Raising a 2-RDM bound without knowing the answer: 8 electrons in 6 orbitals of diaminocarbene with its N1–C–N3 angle at 155°

Diaminocarbene (CH₄N₂, SMILES N[C]N, with its heavy atoms numbered from the left), with its N1–C–N3 angle set to 155°. Bond lengths in Å: N1–C, C–N3 1.33; N3–H7 1.00. We keep 8 electrons in 6 delocalized RHF/6-31G orbitals, named by their main parts, and freeze the other 16. Filled in the mean field: 1 = σ(N3–H7), 2 = π(N1–C) + π(C–N3), 3 = π(N1–C) − π(C–N3), 4 = sp(C). Empty: 5 = π*(N1–C–N3), 6 = σ*(N3–H7).

H = Σ h_pq E_pq + ½ Σ (pq|rs)(E_pq E_rs − δ_qr E_ps), where E_pq = a_p†a_q + b_p†b_q, and a and b annihilate up and down electrons. Our bounds are for this finite model, defined by these rounded integrals, with h_pq = h_qp, (pq|rs) = (qp|rs) = (rs|pq) and all others zero. Repulsion integrals under 4 were replaced by their mean field. All energies are in millihartree.
h11 = −3585, h22 = −2915, h33 = −2785, h44 = −2808, h55 = −2698, h66 = −2426, h14 = 9, h16 = −389, h23 = 323, h25 = 74, h35 = 191, h46 = 35
(11|11) = 757, (11|22) = 350, (11|33) = 369, (11|44) = 305, (11|55) = 329, (11|66) = 675, (22|22) = 403, (22|33) = 403, (22|44) = 358, (22|55) = 415, (22|66) = 321, (33|33) = 423, (33|44) = 312, (33|55) = 374, (33|66) = 337, (44|44) = 592, (44|55) = 486, (44|66) = 285, (55|55) = 540, (55|66) = 303, (66|66) = 667
(12|12) = 20, (13|13) = 27, (14|14) = 16, (15|15) = 10, (16|16) = 165, (23|23) = 185, (24|24) = 10, (25|25) = 80, (26|26) = 9, (35|35) = 67, (36|36) = 12, (45|45) = 36, (46|46) = 10, (56|56) = 6
(11|14) = −62, (11|16) = 63, (11|23) = −173, (11|25) = 44, (11|35) = −103, (11|46) = 19, (22|14) = 7, (22|16) = 68, (22|25) = 12, (22|46) = −10, (33|16) = 76, (33|25) = 51, (33|46) = −7, (44|14) = 39, (44|16) = 28, (44|25) = −87, (44|46) = −31, (55|14) = 26, (55|16) = 57, (55|25) = −74, (55|46) = −21, (66|14) = −56, (66|16) = 8, (66|23) = −152, (66|25) = 38, (66|35) = −91, (66|46) = 29
(12|13) = −23, (12|15) = 13, (12|26) = 11, (12|36) = −13, (12|45) = −6, (12|56) = 9, (13|15) = −16, (13|26) = −13, (13|36) = 15, (13|45) = 5, (13|56) = −11, (14|16) = 7, (14|23) = 18, (14|25) = −18, (14|35) = 12, (14|46) = −8, (15|26) = 8, (15|36) = −9, (15|56) = 7, (16|23) = −54, (16|25) = 22, (16|35) = −35, (16|46) = −25, (23|35) = 105, (23|46) = −6, (24|45) = −17, (25|46) = 7, (26|36) = −11, (26|56) = 7, (36|56) = −8, (45|56) = −5

We want a good lower bound on the energy E of the lowest singlet, and will compare with a trial state only at the end. The variational 2-RDM (two-electron reduced density matrix) lower bound, or bootstrap, is a semidefinite program. Its unknowns are the one- and two-body moments (expectation values), and it minimizes ⟨H⟩ under conditions that the true state meets. The moments that it finds, the minimizer, need not be those of any state. They can be taken real, and averaged over spin rotations and the changes of orbitals' signs that leave H unchanged. We start with the sum rules ⟨N⟩ = 8, ⟨E_pq N⟩ = 8⟨E_pq⟩ and ⟨S²⟩ = 0, and with ⟨O†O⟩ ≥ 0 for every O that removes two electrons (the P condition), adds two (Q) or moves one (G). At each step we try further conditions, going on to larger ones, up to a limit, if none gains much. We shortlist them by their results, and from that list keep the cheapest that gains at least two thirds as much as the best.

For orbital 1, say, α1 = a1†a1, β1 = b1†b1, α1′ = 1 − α1, n1 = E11, m1 = 2 − n1, S1 is its spin, and s1 projects on single occupation. Numbers are computed in floating point unless they are called proved. Proved bounds are rounded outwards. Unproved energies and gains can be off by 1 in their last digit, as we round them so that they add up. Working uses the printed numbers, an expectation value given without working uses the unrounded moments, and a 0 may be a small number rounded.

Step 1. P, Q and G give −14170.245. We show a few of the moments, rounded, in units of 10⁻⁴.
moment | meaning | minimizer
n5 | electrons in π*(N1–C–N3) | 319
n6 | electrons in σ*(N3–H7) | 202
m1 | holes in σ(N3–H7) | 166
m1n6 | holes in σ(N3–H7) times electrons in σ*(N3–H7) | 316
m4n5 | holes in sp(C) times electrons in π*(N1–C–N3) | 284
m2n5 | holes in orbital 2 times electrons in π*(N1–C–N3) | 214
S5·S6 | spin correlation of π*(N1–C–N3) and σ*(N3–H7) | −28
S2·S5 | spin correlation of orbital 2 and π*(N1–C–N3) | −15
S3·S6 | spin correlation of orbital 3 and σ*(N3–H7) | 14
E61² | a pair from σ(N3–H7) to σ*(N3–H7) | −1634
E54² | a pair from sp(C) to π*(N1–C–N3) | −1418
E52² | a pair from orbital 2 to π*(N1–C–N3) | −1355

Erdahl's T1 condition is ⟨O†O + OO†⟩ ≥ 0 for any sum O of products of three annihilators. The three-body terms cancel. T2 is like T1, but for products of a creator followed by two annihilators. The negative eigenvalues of the whole T1 matrix, over spin orbitals, add up to −166 in those units, with most weight on products of the orbitals 455 (25%), 136 (14%), 126 (10%) and 355 (10%). Those of T2 add up to −2067, led by 5†16 (5%), 3†45 (3%), 6†16 (3%) and 2†45 (3%).

To find the numbered tests, we scan thousands of simple inequalities at the minimizer, and pick a few that it breaks, favouring short ones with a large estimated gain.

(1) X = α1′ + β5 − α6 takes integer values, so X(X − 1) ≥ 0.
⟨½X(X − 1)⟩ = ⟨α6 + α1′β5 − α1′α6 − β5α6⟩ = 101 + 36 − 83 − 62 = −8, which is impossible.

(2) W = S3·S5 − 2 S3·S6 vanishes unless orbital 3 has an unpaired electron. If only orbital 5 has one too, W ≥ −¾, and if only 6 has, W ≥ −½. If both have, W is −¼ in the quartet and ¼ ± ½√7 in the doublets. So, rounding down, W ≥ −(9/8) s3.
⟨(9/8) s3 + S3·S5 − 2 S3·S6⟩ = (9/8)(14) + (−11) − 2(14) = −23.25, which is impossible.

Braces limit O to some orbitals. Three sets in braces give the orbitals for each of O's three factors. Doublet or quartet limits O to that spin. We can ask that a few orbitals have a positive reduced density matrix, with only the electron numbers and spins that the other orbitals can complete. Its higher moments are new unknowns, shared with any other condition on those orbitals.
A condition's cost is its number of Lagrange multipliers: one for an equation or inequality, and r(r + 1)/2 for each spin block with r rows, which makes 2034 for P, Q and G. Its least eigenvalue is that of its matrix at the current minimizer, in the moments' units, with a row for each distinct product of operators. Its gain is the rise in the bound when we add it and solve again. A density matrix has a row for each allowed state. Higher moments are chosen to make the least eigenvalue as large as possible, even where kept conditions share them.
To search for good orbitals for a type of condition, we estimate the gains of many choices, solve with up to three of the most promising, and list the best. Other candidates may just take the orbitals of a numbered test. In all we solve with 30 conditions, and list 12. From a long list like this one we also drop some at random, but never the best of all.
condition | cost | least eigenvalue | gain
(2) alone | 1 | – | 0.071
quartet T1 on {1,2,3,4} | 10 | 9808 | 0.000
T2 on {5}†{6}{1,4} | 13 | −14 | 0.154
T1 on {1,3,6} | 37 | −4.4 | 0.012
quartet T2 on {1,5,6} | 45 | −11 | 0.164
(1) for every choice of orbitals | 60 | – | 0.078
density matrix of {1,5,6} | 91 | −2.7 | 0.267
T1 on {6}{1,4}{2,3,5} | 99 | −20 | 0.283
T1 on {2,3,4,5} | 220 | −19 | 0.283
density matrices of {1,5,6}, {2,3,6} and {3,5,6} | 273 | −2.8 | 0.483
T1 on {3,6}{1,4,6}{2,3,5,6} | 606 | −20 | 0.365
quartet T2 on {3,4,5,6}†{1,4,5,6}{3,4,5,6} | 820 | −14 | 0.550
We keep the density matrices of {1,5,6}, {2,3,6} and {3,5,6}, and the bound rises to −14169.762.

Step 2. From here on we mostly pick moments that have changed a lot, or that a test below depends on.
moment | meaning | last minimizer | minimizer
m4 | holes in sp(C) | 146 | 121
n5n6 | electrons in π*(N1–C–N3) times electrons in σ*(N3–H7) | 212 | 101
S5·S6 | spin correlation of π*(N1–C–N3) and σ*(N3–H7) | −28 | −7
E52 | an electron from orbital 2 to π*(N1–C–N3) | −426 | −436
E41n6 | an electron from σ(N3–H7) to sp(C), times electrons in σ*(N3–H7) | 60 | 71

The negative eigenvalues of T1 add up to −89, led by 355 (16%), 255 (13%), 455 (12%) and 166 (11%). Those of T2 add up to −1080, led by 5†16 (5%), 4†25 (3%), 4†35 (3%) and 2†45 (3%).

(3) This tests the amplitude for moving an electron from σ(N3–H7) to sp(C) with the T2 operators u = b4†a4a6, v = b4†a1a6 and w = b1†a4a6, writing (u,v) for ⟨u†v + vu†⟩.
(u,u) = ⟨α4β4′α6 + α4′β4α6′⟩ = ⟨α4′ − α4′β4′ − α4′α6 + β4′α6⟩ = 60 − 52 − 19 + 12 = 1
(v,v) = ⟨α1β4′α6 + α1′β4α6′⟩ = ⟨α1′ − α1′β4′ − α1′α6 + β4′α6⟩ = 83 − 8 − 82 + 12 = 5
(w,w) = ⟨β1′α4α6 + β1α4′α6′⟩ = ⟨α4′ − β1′α4′ + β1′α6 − α4′α6⟩ = 60 − 8 + 74 − 19 = 107
(u,v) = ⟨−a4†a1 + a4†a1β4′ + a4†a1α6⟩ = −12 + 3 + 15 = 6
(u,w) = ⟨b4†b1α4′ − b4†b1α6⟩ = 3 − 20 = −17
(v,w) = ⟨−a4†b4†b1a1⟩ = −8
For O = 6u − 3v + w, (O,O) = 36(1) + 9(5) + 107 − 36(6) + 12(−17) − 6(−8) = −184, which is impossible.

T2′ extends T2 by letting each of its two squares add its own single annihilators, on any of the same orbitals, to O. The stability condition is ⟨[O†, [H, O]]⟩ ≥ 0 for every combination O of the E_pq, which keeps N and S and so can't lower the energy.
We solve with 22 conditions, and list 12.
condition | cost | least eigenvalue | gain
density matrix of {1,4,6} | 91 | −0.88 | 0.086
quartet T1 | 210 | 1.1 | 0.000
doublet T1 on {1,4}{5,6}{2,3,6} | 253 | −3.2 | 0.023
quartet T2 on {1,4,5,6} | 300 | −7.2 | 0.117
T2 on {1,4,6} | 423 | −6.9 | 0.050
density matrix of {1,4,5,6} | 507 | −1.1 | 0.378
stability condition | 666 | – | 0.000
T2 on {2,4,5}†{4,6}{1,5,6} | 681 | −3.9 | 0.080
quartet T2 on {3,4,5,6}†{1,4,5,6}{3,4,5,6} | 820 | −7.3 | 0.287
T1 on {2,3,4,5,6} | 875 | −8.6 | 0.104
quartet T2 on {1,2,4,5,6} | 1275 | −8.7 | 0.333
T2′ on {1,2,4}†{5,6}{1,2,3,4} | 2130 | −7.8 | 0.201
We keep the density matrix of {1,4,5,6}, and the bound rises to −14169.384.

Step 3.
moment | meaning | last minimizer | minimizer
m1n5 | holes in σ(N3–H7) times electrons in π*(N1–C–N3) | 57 | 40
m4n6 | holes in sp(C) times electrons in σ*(N3–H7) | 62 | 25
n5n6 | electrons in π*(N1–C–N3) times electrons in σ*(N3–H7) | 101 | 61
E32 | an electron from orbital 2 to orbital 3 | 17 | 10
E61² | a pair from σ(N3–H7) to σ*(N3–H7) | −1635 | −1641

The negative eigenvalues of T1 add up to −62, led by 256 (23%), 156 (18%), 356 (16%) and 166 (9%). Those of T2 add up to −681, led by 5†16 (4%), 2†35 (4%), 5†56 (4%) and 1†25 (4%).

(4) This tests the amplitude for moving an electron from orbital 2 to orbital 3 with the T2 operators u = b1†a2a5, v = b1†a3a5, w = b2†a1a5 and x = b3†a1a5.
(u,u) = ⟨β1′α2α5 + β1α2′α5′⟩ = ⟨α2′ − β1′α2′ + β1′α5 − α2′α5⟩ = 55 − 6 + 11 − 55 = 5
(v,v) = ⟨β1′α3α5 + β1α3′α5′⟩ = ⟨α3′ − β1′α3′ + β1′α5 − α3′α5⟩ = 41 − 7 + 11 − 41 = 4
(w,w) = ⟨α1β2′α5 + α1′β2α5′⟩ = ⟨α1′ − α1′β2′ − α1′α5 + β2′α5⟩ = 82 − 6 − 10 + 47 = 113
(x,x) = ⟨α1β3′α5 + α1′β3α5′⟩ = ⟨α1′ − α1′β3′ − α1′α5 + β3′α5⟩ = 82 − 7 − 10 + 35 = 100
(u,v) = ⟨−a3†a2 + a3†a2β1′ + a3†a2α5⟩ = −5 + 5 + 5 = 5
(u,w) = ⟨−a2†b2†b1a1⟩ = −8
(u,x) = ⟨−a2†b3†b1a1⟩ = 10
(v,w) = ⟨−a3†b2†b1a1⟩ = 10
(v,x) = ⟨−a3†b3†b1a1⟩ = −8
(w,x) = ⟨b3†b2α1′ − b3†b2α5⟩ = 5 − 1 = 4
For O = 6u − 6v + w − x, (O,O) = 36(5) + 36(4) + 113 + 100 − 72(5) + 12(−8) − 12(10) − 12(10) + 12(−8) − 2(4) = −263, which is impossible.

We solve with 7 conditions, and list 5.
condition | cost | least eigenvalue | gain
(4) alone | 1 | – | 0.061
T2 on {1,2,3}†{5}{1,2,3} | 216 | −3.3 | 0.071
T1 on {1,6}{1,4,6}{2,3,5} | 345 | −7.9 | 0.111
quartet T2 on {1,2,3,5,6} | 1275 | −8.7 | 0.280
doublet T1 | 2485 | −9.6 | 0.291
We keep quartet T2 on {1,2,3,5,6}, and the bound rises to −14169.104.

Step 4.
moment | meaning | last minimizer | minimizer
m2n6 | holes in orbital 2 times electrons in σ*(N3–H7) | 38 | 22
n5n6 | electrons in π*(N1–C–N3) times electrons in σ*(N3–H7) | 61 | 46
S5·S6 | spin correlation of π*(N1–C–N3) and σ*(N3–H7) | −3 | −10
E32 | an electron from orbital 2 to orbital 3 | 10 | 11
E61E64 | electrons from σ(N3–H7) to σ*(N3–H7) and from sp(C) to σ*(N3–H7) | 355 | 365

The negative eigenvalues of T1 add up to −11, led by 166 (24%), 455 (19%), 255 (9%) and 136 (8%). Those of T2 add up to −208, led by 5†16 (5%), 3†45 (4%), 2†45 (4%) and 4†36 (3%).

We solve with 7 conditions, and list 6.
condition | cost | least eigenvalue | gain
quartet T1 | 210 | 0.95 | 0.000
density matrix of {1,2,5,6} | 507 | −0.12 | 0.088
stability condition | 666 | – | 0.000
doublet T1 | 2485 | −2.2 | 0.060
all of T1 | 2695 | −2.2 | 0.060
quartet T2 | 4095 | −4.5 | 0.201
We keep quartet T2, and the bound rises to −14168.903.

Step 5.
moment | meaning | last minimizer | minimizer
m4 | holes in sp(C) | 115 | 110
m2n6 | holes in orbital 2 times electrons in σ*(N3–H7) | 22 | 13
n5n6 | electrons in π*(N1–C–N3) times electrons in σ*(N3–H7) | 46 | 30
E62² | a pair from orbital 2 to σ*(N3–H7) | −76 | −91
E21E31 | electrons from σ(N3–H7) to orbital 2 and from σ(N3–H7) to orbital 3 | −14 | −11

The whole T1 matrix has hardly any negative part. The negative eigenvalues of T2 add up to −16, led by 2†35 (8%), 3†25 (5%), 1†16 (5%) and 3†35 (5%).

condition | cost | least eigenvalue | gain
stability condition | 666 | – | 0.000
density matrices of {1,2,3,4} and {1,2,3,5} | 1014 | 0 | 0.003
all of T1 | 2695 | −0.33 | 0.005
T2 on {1,2,3,4,5}†{2,3,5,6}{1,2,3,4,5} | 14575 | −0.23 | 0.003
all of T2 | 27531 | −1.4 | 0.105
We keep all of T2, and the bound rises to −14168.798.

We stop here, as the conditions' gains have become small next to their total so far.

How much is still missing? The bound has risen by 1.447, while the sum of T2's negative eigenvalues, in units of 10⁻⁴, has gone from −2067 to 0. But that sum can't see what T2 itself misses, so a small one doesn't mean a small gap. To know, we need an upper bound.
A configuration lists the number of electrons in each orbital. The upper bound comes from a trial state, here the lowest singlet eigenvector, at −14168.788. Its main configurations, with their weights rounded down, are 222200 97.7%, 022202 0.66%, 222020 0.48%, 202220 0.42%, 220220 0.29%, 121211 0.14%. So the gap was 1.457 and is now 0.010, with 99% of it closed.

These five additions cost 33681. Leaving out each addition in turn would lose 0.000, 0.000, 0.000, 0.000 and 0.105. So quartet T2, for one, could now be dropped. For comparison, P, Q and G would leave 0.573 with all of T1 at a cost of 2695, or 0.010 with all of T2′ at a cost of 30201.

For the conditions that we kept, the Lagrange multipliers write H as a constant plus terms with nonnegative expectation values (a sum-of-squares certificate, too long to print). Rounding them and the trial state, checking in exact arithmetic and rounding the result outwards proves −14168.799 ≤ E ≤ −14168.788.
Evaluating the certificate in the trial state shows where the remaining gap is, rounded so as to add up: 0.010 in all of T2. The other conditions have under 0.001 each.